Inner projections for two charged anyons with statistics parameter 1/4 in a trap

Two anyons in a plane gain the phase exp(iπα), α = 1/4, on exchange, and their wavefunction vanishes at contact. They have H = ½(p₁² + p₂² + r₁² + r₂²) + V in oscillator units, with V = 1/r at distance r. E is the second level with relative angular momentum α and an unexcited centre of mass.

Bounds are rounded outwards (lower ones down, upper ones up). Gaps come from the printed numbers.

Write the state as f(r) times the free r^(1/4) exp(−r²/4). On f, H = 9/4 + K + V, and means ⟨…⟩ have the weight r^(3/2) exp(−r²/2). Here Krᵏ = k rᵏ − k(k + 1/2) rᵏ⁻², so Kr = −(3/2)/r + r and Kr² = −5 + 2r². Its levels are 0, 2, 4, 6, … ⟨Krᵏ⟩ = 0 and ⟨r⟩ = μ = √2 Γ(7/4)/Γ(5/4) ≈ 1.433966 give ⟨r⁻¹⟩ = (2/3)μ, ⟨r²⟩ = 5/2, ⟨r³⟩ = (7/2)μ, ⟨r⁴⟩ = 45/4 and ⟨r⁵⟩ = (77/4)μ.

Schwarz's inequality gives V ≥ |g⟩⟨g|/⟨g²/V⟩ for any g. Choosing g = (K − ε)f makes this weaker repulsion solvable: it lifts as many of K's levels above ε as the quadratic form G = ⟨fg⟩ + ⟨g²/V⟩ has negative directions. Try f = 1 − (2/5)r², with Kf = 2 − (4/5)r² and 1/V = r:
⟨f²⟩ = ⟨1 − (4/5)r² + (4/25)r⁴⟩ = 1 − 2 + 9/5 = 4/5
⟨rf²⟩ = ⟨r − (4/5)r³ + (4/25)r⁵⟩ = μ − (14/5)μ + (77/25)μ = (32/25)μ.
So G ≈ 1.8355(ε − 2)² − 0.80000(ε − 2), negative from 2.000 to 2.436. Hence E − 9/4 ≥ 2.435.

At ε = 2.663, one of two levels must be lifted:
f = 1 + 1.01r − 0.886r²
g = −1.515/r + 1.767 − 1.67963r + 0.587418r²
⟨fg⟩ ≈ ⟨−1.515/r + 0.23685 + 1.44733r − 2.67457r² + 2.08144r³ − 0.520452r⁴⟩ ≈ −1.2310
⟨g²/V⟩ ≈ ⟨2.29523/r − 5.35401 + 8.21157r − 7.71569r² + 4.89709r³ − 1.97329r⁴ + 0.34506r⁵⟩ ≈ 1.2295.
G ≈ −0.0015 < 0, so E − 9/4 ≥ 2.663. Bazley's projection on 2, 3, 4, 8 and 16 of K's eigenfunctions gives 2.526, 2.609, 2.639, 2.678 and 2.696.

Building f from the first n of 1, r, r², …, with Rayleigh–Ritz in the same, encloses E − 9/4. Gaps are relative to V's shift of this level, about 0.717.
n | lower | upper | gap | time
3 | 2.663 | 2.730 | 9.3% | 10 ms
4 | 2.71648 | 2.71673 | 0.035% | 10 ms
6 | 2.71670044 | 2.71670067 | 3.2×10⁻⁵% | 20 ms
8 | 2.71670065391 | 2.71670065462 | 9.9×10⁻⁸% | 30 ms
So 4.96670065391 ≤ E ≤ 4.96670065462.